Three-index conditions on a few orbitals: FSC⁺ with C–S–F at 180°, (8e, 8o)

The model geometry is Cs, with these bond lengths in Å: C–S 1.67; S–F 1.61. Angle: F–S–C 83°. From there the angle C–S–F is set to 180°. H is the Coulomb Hamiltonian of 8 electrons in the 8 natural orbitals of a ¹A′ CASSCF/cc-pVDZ solution, with 11 inner orbitals (9 a′, 2 a″) kept full. This finite model is defined by its integrals in double precision, and its lower bounds say nothing about the continuum.

Orbitals (Cs labels; main atomic weights):
1 (a′): σ(S–F); F 2p 47%, S 3p 25%
2 (a′), 3 (a″): π(C–S); S 3p 62%, C 2p 35%
4 (a′): σ*(C–S, S–F); C 2s 41%, F 2p 20%, S 3s 18%
5 (a′): σ*(C–S, S–F); C 2p 38%, F 2p 22%, S 3s 19%
6 (a′), 7 (a″): π*(C–S); C 2p 64%, S 3p 33%
8 (a′): σ*(C–S, S–F); S 3p 30%, C 2p 19%, non-valence 35%

The determinant Φ with occupations |22220000⟩ lies at −534.1920 hartree. E is H's lowest singlet eigenvalue, in millihartree (mEh) from there, and −E will be called the correlation energy. On which orbitals must T1 and T2′ be imposed to mend the DQG lower bound?

Energy bounds are rounded outwards (lower ones down, upper ones up). The gaps and percentages that follow come from the printed numbers.

⟨H⟩ is linear in the one- and two-electron density matrices (the moments), so its minimum under conditions that every state obeys is a lower bound, here certified in interval arithmetic. The minimizing moments are called the optimum. With annihilators a, occupations n = a†a and their total N, ⟨B†B⟩ ≥ 0 for any linear combination B of monomials aa (D), a†a† (Q) or a†a (G). For aaa (T1) or a†aa (T2), the three-electron terms cancel in ⟨B†B + BB†⟩ ≥ 0. T2′ is ⟨B†B + CC†⟩ ≥ 0, where C is of type a†aa and B adds single annihilators to it. The moments are spin-invariant, and obey the sum rules ⟨X(N − 8)⟩ = ⟨XS_z⟩ = 0 for X = 1 or a†a.

Full CI (924 ¹A′ functions) gives a state Ψ with the leading weights |22220000⟩ 0.800, |22202000⟩ 0.030, |21120110⟩ 0.024, |20220200⟩ 0.023, |22020020⟩ 0.023, |21211100⟩ 0.022 and occupations 1.964, 1.878, 1.878, 1.841, 0.158, 0.131, 0.131, 0.019. Ψ proves E ≤ −202.44 and is numerically exact, so a lower bound's gap to that is its own slack. DQG gives E ≥ −231.7 in 0.4 s, a gap of 29.26 mEh, or 14% of the correlation energy.

Restricted to k orbitals, T1 and T2′ are matrices with one row for each operator, or k(2k² − k + 1) spin-adapted rows. The DQG optimum, with (uncertified) occupations 1.954, 1.850, 1.850, 1.817, 0.204, 0.150, 0.150, 0.025, violates them by over 10⁻⁵ on 6 of the 28 pairs, 36 of the 56 triples and 66 of the 70 quadruples of orbitals. An eigenvalue is the least value of a condition's mean square over B with coefficients of norm 1. Each line below adds the conditions on one of the most violated sets to DQG, or on all sets of a size at once, as separate matrices.
orbitals | rows | lowest eigenvalue | E ≥ | DQG gap closed
{2,7} | 14 | −0.013 | −231.6 | 0.3%
{3,6} | 14 | −0.013 | −231.6 | 0.3%
{2,6,7} | 48 | −0.017 | −231.3 | 1.4%
{3,6,7} | 48 | −0.017 | −231.3 | 1.4%
{2,5,7} | 48 | −0.016 | −231.5 | 0.7%
{2,3,6,7} | 116 | −0.021 | −229.9 | 6.2%
{1,2,4,7} | 116 | −0.018 | −231.1 | 2.1%
{1,3,4,6} | 116 | −0.018 | −231.1 | 2.1%
{2,4,5,7} | 116 | −0.018 | −231.4 | 1.0%
all pairs | 392 | – | −231.4 | 1.0%
all triples | 2688 | – | −229.8 | 6.5%
all quadruples | 8120 | – | −222.5 | 31%

Now grow the best of those quadruples, 2, 3 [π(C–S)] and 6, 7 [π*(C–S)], by adding each time the orbital that exposes the lowest eigenvalue. The DQG optimum violates T1 on the set. Take B₁ = a₆↑a₃↓a₃↑ and B₂ = a₇↓a₃↑a₂↑ (braces are anticommutators).
rounded mean of | Ψ | DQG
{B₁†, B₁} = n₃↑n₃↓n₆↑ + (1−n₃↑)(1−n₃↓)(1−n₆↑) = 1 − n₃↑ − n₃↓ − n₆↑ + n₃↑n₃↓ + n₃↑n₆↑ + n₃↓n₆↑ | 0.074 | 0.074
{B₂†, B₂} = n₂↑n₃↑n₇↓ + (1−n₂↑)(1−n₃↑)(1−n₇↓) | 0.020 | 0.005
{B₁†, B₂} = −[n₃↑ + (1−n₃↑)]a†₃↓a†₆↑a₇↓a₂↑ = −a†₃↓a†₆↑a₇↓a₂↑ | −0.020 | −0.031
In the last column the cross term's size exceeds the Cauchy–Schwarz limit √(0.074×0.005) = 0.019. For B = B₁ + 2B₂, ⟨B†B + BB†⟩ = 0.074 + 4×0.005 − 4×0.031 = −0.030, against 0.074 in Ψ.
The DQG optimum violates T2′ on the set. Take B₁ = a†₆↓a₇↑a₃↓ and B₂ = a†₆↑a₇↑a₃↑.
rounded mean of | Ψ | DQG
{B₁†, B₁} = n₃↓(1−n₆↓)n₇↑ + (1−n₃↓)n₆↓(1−n₇↑) = n₆↓ − n₃↓n₆↓ + n₃↓n₇↑ − n₆↓n₇↑ | 0.021 | 0.006
{B₂†, B₂} = n₃↑(1−n₆↑)n₇↑ + (1−n₃↑)n₆↑(1−n₇↑) | 0.016 | −0.003
{B₁†, B₂} = −[n₇↑ + (1−n₇↑)]a†₃↓a†₆↑a₆↓a₃↑ = −a†₃↓a†₆↑a₆↓a₃↑ | −0.004 | −0.013
The last column's −0.003 for B₂ is already impossible, and the cross term makes it worse. For B = B₁ + B₂, ⟨B†B + BB†⟩ = 0.006 − 0.003 − 2×0.013 = −0.023, against 0.029 in Ψ. With 116 rows on {2,3,6,7} (0.3 s), E ≥ −229.9: 6.2% of the DQG gap is closed.

Adding orbital 1, 4, 5 or 8 would expose an eigenvalue of −0.00041, −0.012, −0.0062 or −0.00003, so 4 [σ*(C–S, S–F)] is next. The previous optimum violates T1 on the enlarged set. Take B₁ = a₇↓a₇↑a₆↑, B₂ = a₆↑a₄↓a₄↑ and B₃ = a₆↑a₂↓a₂↑.
rounded mean of | Ψ | optimum
{B₁†, B₁} = n₆↑n₇↑n₇↓ + (1−n₆↑)(1−n₇↑)(1−n₇↓) = 1 − n₆↑ − n₇↑ − n₇↓ + n₆↑n₇↑ + n₆↑n₇↓ + n₇↑n₇↓ | 0.8661 | 0.8527
{B₂†, B₂} = n₄↑n₄↓n₆↑ + (1−n₄↑)(1−n₄↓)(1−n₆↑) | 0.0771 | 0.0809
{B₃†, B₃} = n₂↑n₂↓n₆↑ + (1−n₂↑)(1−n₂↓)(1−n₆↑) | 0.0088 | 0.0068
{B₁†, B₂} = [n₆↑ + (1−n₆↑)]a†₇↑a†₇↓a₄↓a₄↑ = a†₇↑a†₇↓a₄↓a₄↑ | −0.0629 | −0.0897
{B₁†, B₃} = [n₆↑ + (1−n₆↑)]a†₇↑a†₇↓a₂↓a₂↑ = a†₇↑a†₇↓a₂↓a₂↑ | −0.0155 | 0.0011
{B₂†, B₃} = [n₆↑ + (1−n₆↑)]a†₄↑a†₄↓a₂↓a₂↑ = a†₄↑a†₄↓a₂↓a₂↑ | 0.0184 | 0.0239
For B = B₁ + 6B₂ − 17B₃, the last column gives ⟨B†B + BB†⟩ = 0.8527 + 36×0.0809 + 289×0.0068 − 12×0.0897 − 34×0.0011 − 204×0.0239 = −0.2591, against 2.2035 in Ψ.
The previous optimum violates T2′ on the enlarged set. Take B₁ = a†₃↓a₃↑a₂↑, B₂ = a†₄↓a₄↑a₂↑ and B₃ = a†₆↓a₆↑a₂↑.
rounded mean of | Ψ | optimum
{B₁†, B₁} = n₂↑n₃↑(1−n₃↓) + (1−n₂↑)(1−n₃↑)n₃↓ = n₃↓ + n₂↑n₃↑ − n₂↑n₃↓ − n₃↑n₃↓ | 0.0184 | 0.0209
{B₂†, B₂} = n₂↑n₄↑(1−n₄↓) + (1−n₂↑)(1−n₄↑)n₄↓ | 0.0216 | 0.0164
{B₃†, B₃} = n₂↑n₆↑(1−n₆↓) + (1−n₂↑)(1−n₆↑)n₆↓ | 0.0138 | 0.0099
{B₁†, B₂} = [n₂↑ + (1−n₂↑)]a†₃↑a†₄↓a₄↑a₃↓ = a†₃↑a†₄↓a₄↑a₃↓ | −0.0109 | −0.0132
{B₁†, B₃} = [n₂↑ + (1−n₂↑)]a†₃↑a†₆↓a₆↑a₃↓ = a†₃↑a†₆↓a₆↑a₃↓ | 0.0043 | 0.0084
{B₂†, B₃} = [n₂↑ + (1−n₂↑)]a†₄↑a†₆↓a₆↑a₄↓ = a†₄↑a†₆↓a₆↑a₄↓ | 0.0032 | 0.0068
For B = B₁ + B₂ − B₃, the last column gives ⟨B†B + BB†⟩ = 0.0209 + 0.0164 + 0.0099 − 2×0.0132 − 2×0.0084 − 2×0.0068 = −0.0096, against 0.0170 in Ψ. With 230 rows on {2,3,4,6,7} (0.4 s), E ≥ −228.7: 10% of the DQG gap is closed.

Adding orbital 1, 5 or 8 would expose an eigenvalue of −0.017, −0.019 or −0.0059, so 5 [σ*(C–S, S–F)] is next. The previous optimum violates T1 on the enlarged set. Take B₁ = a₅↓a₅↑a₂↑, B₂ = a₆↑a₅↓a₄↑, B₃ = a₇↑a₆↑a₃↓ and B₄ = a₆↑a₅↑a₄↓, with {B₁†, B₃} = 0.
rounded mean of | Ψ | optimum
{B₁†, B₁} = n₂↑n₅↑n₅↓ + (1−n₂↑)(1−n₅↑)(1−n₅↓) = 1 − n₂↑ − n₅↑ − n₅↓ + n₂↑n₅↑ + n₂↑n₅↓ + n₅↑n₅↓ | 0.0797 | 0.0813
{B₂†, B₂} = n₄↑n₅↓n₆↑ + (1−n₄↑)(1−n₅↓)(1−n₆↑) | 0.0329 | 0.0336
{B₃†, B₃} = n₃↓n₆↑n₇↑ + (1−n₃↓)(1−n₆↑)(1−n₇↑) | 0.0162 | 0.0192
{B₄†, B₄} = n₄↓n₅↑n₆↑ + (1−n₄↓)(1−n₅↑)(1−n₆↑) | 0.0183 | 0.0159
{B₁†, B₂} = −[n₅↓ + (1−n₅↓)]a†₂↑a†₅↑a₆↑a₄↑ = −a†₂↑a†₅↑a₆↑a₄↑ | 0.0380 | 0.0477
{B₁†, B₄} = [n₅↑ + (1−n₅↑)]a†₂↑a†₅↓a₆↑a₄↓ = a†₂↑a†₅↓a₆↑a₄↓ | −0.0152 | −0.0215
{B₂†, B₃} = −[n₆↑ + (1−n₆↑)]a†₄↑a†₅↓a₇↑a₃↓ = −a†₄↑a†₅↓a₇↑a₃↓ | 0.0028 | 0.0061
{B₂†, B₄} = [n₆↑ + (1−n₆↑)]a†₄↑a†₅↓a₅↑a₄↓ = a†₄↑a†₅↓a₅↑a₄↓ | −0.0087 | −0.0053
{B₃†, B₄} = −[n₆↑ + (1−n₆↑)]a†₃↓a†₇↑a₅↑a₄↓ = −a†₃↓a†₇↑a₅↑a₄↓ | −0.0100 | −0.0156
For B = B₁ − B₂ + B₃ + B₄, the last column gives ⟨B†B + BB†⟩ = 0.0813 + 0.0336 + 0.0192 + 0.0159 − 2×0.0477 − 2×0.0215 − 2×0.0061 + 2×0.0053 − 2×0.0156 = −0.0212, against 0.0325 in Ψ.
The previous optimum violates T2′ on the enlarged set. Take B₁ = a†₅↓a₅↑a₂↑, B₂ = a†₇↓a₇↑a₂↑ and B₃ = a†₆↓a₆↑a₂↑.
rounded mean of | Ψ | optimum
{B₁†, B₁} = n₂↑n₅↑(1−n₅↓) + (1−n₂↑)(1−n₅↑)n₅↓ = n₅↓ + n₂↑n₅↑ − n₂↑n₅↓ − n₅↑n₅↓ | 0.0347 | 0.0406
{B₂†, B₂} = n₂↑n₇↑(1−n₇↓) + (1−n₂↑)(1−n₇↑)n₇↓ | 0.0322 | 0.0353
{B₃†, B₃} = n₂↑n₆↑(1−n₆↓) + (1−n₂↑)(1−n₆↑)n₆↓ | 0.0138 | 0.0111
{B₁†, B₂} = [n₂↑ + (1−n₂↑)]a†₅↑a†₇↓a₇↑a₅↓ = a†₅↑a†₇↓a₇↑a₅↓ | −0.0113 | −0.0133
{B₁†, B₃} = [n₂↑ + (1−n₂↑)]a†₅↑a†₆↓a₆↑a₅↓ = a†₅↑a†₆↓a₆↑a₅↓ | −0.0113 | −0.0133
{B₂†, B₃} = [n₂↑ + (1−n₂↑)]a†₆↓a†₇↑a₇↓a₆↑ = a†₆↓a†₇↑a₇↓a₆↑ | −0.0095 | −0.0124
For B = B₁ + B₂ + 2B₃, the last column gives ⟨B†B + BB†⟩ = 0.0406 + 0.0353 + 4×0.0111 − 2×0.0133 − 4×0.0133 − 4×0.0124 = −0.0091, against 0.0163 in Ψ. With 402 rows on {2,3,4,5,6,7} (0.7 s), E ≥ −224.3: 25% of the DQG gap is closed.

Adding orbital 1 or 8 would expose an eigenvalue of −0.027 or −0.013, so 1 [σ(S–F)] is next. With 644 rows on {1,2,3,4,5,6,7} (1.6 s), E ≥ −215.82: 54% of the DQG gap is closed.

Orbital 8 [σ*(C–S, S–F)] comes last. With 968 rows on {1,2,3,4,5,6,7,8} (4.0 s), E ≥ −205.61: 89% of the DQG gap is closed, and 3.17 mEh (1.6% of the correlation energy) is left.

Leaving one orbital out loses part of the full gain, from DQG to T1 and T2′ on all orbitals:
orbital | occupation in Ψ | E ≥ | share of the full gain lost
1 [σ(S–F)] | 1.964 | −220.67 | 58%
2 [π(C–S)] | 1.878 | −217.58 | 46%
3 [π(C–S)] | 1.878 | −217.58 | 46%
4 [σ*(C–S, S–F)] | 1.841 | −225.1 | 75%
5 [σ*(C–S, S–F)] | 0.158 | −221.58 | 61%
6 [π*(C–S)] | 0.131 | −217.06 | 44%
7 [π*(C–S)] | 0.131 | −217.06 | 44%
8 [σ*(C–S, S–F)] | 0.019 | −215.82 | 39%

So 7 of the 8 orbitals, with 67% of the rows, bring 61% of what all 8 gain.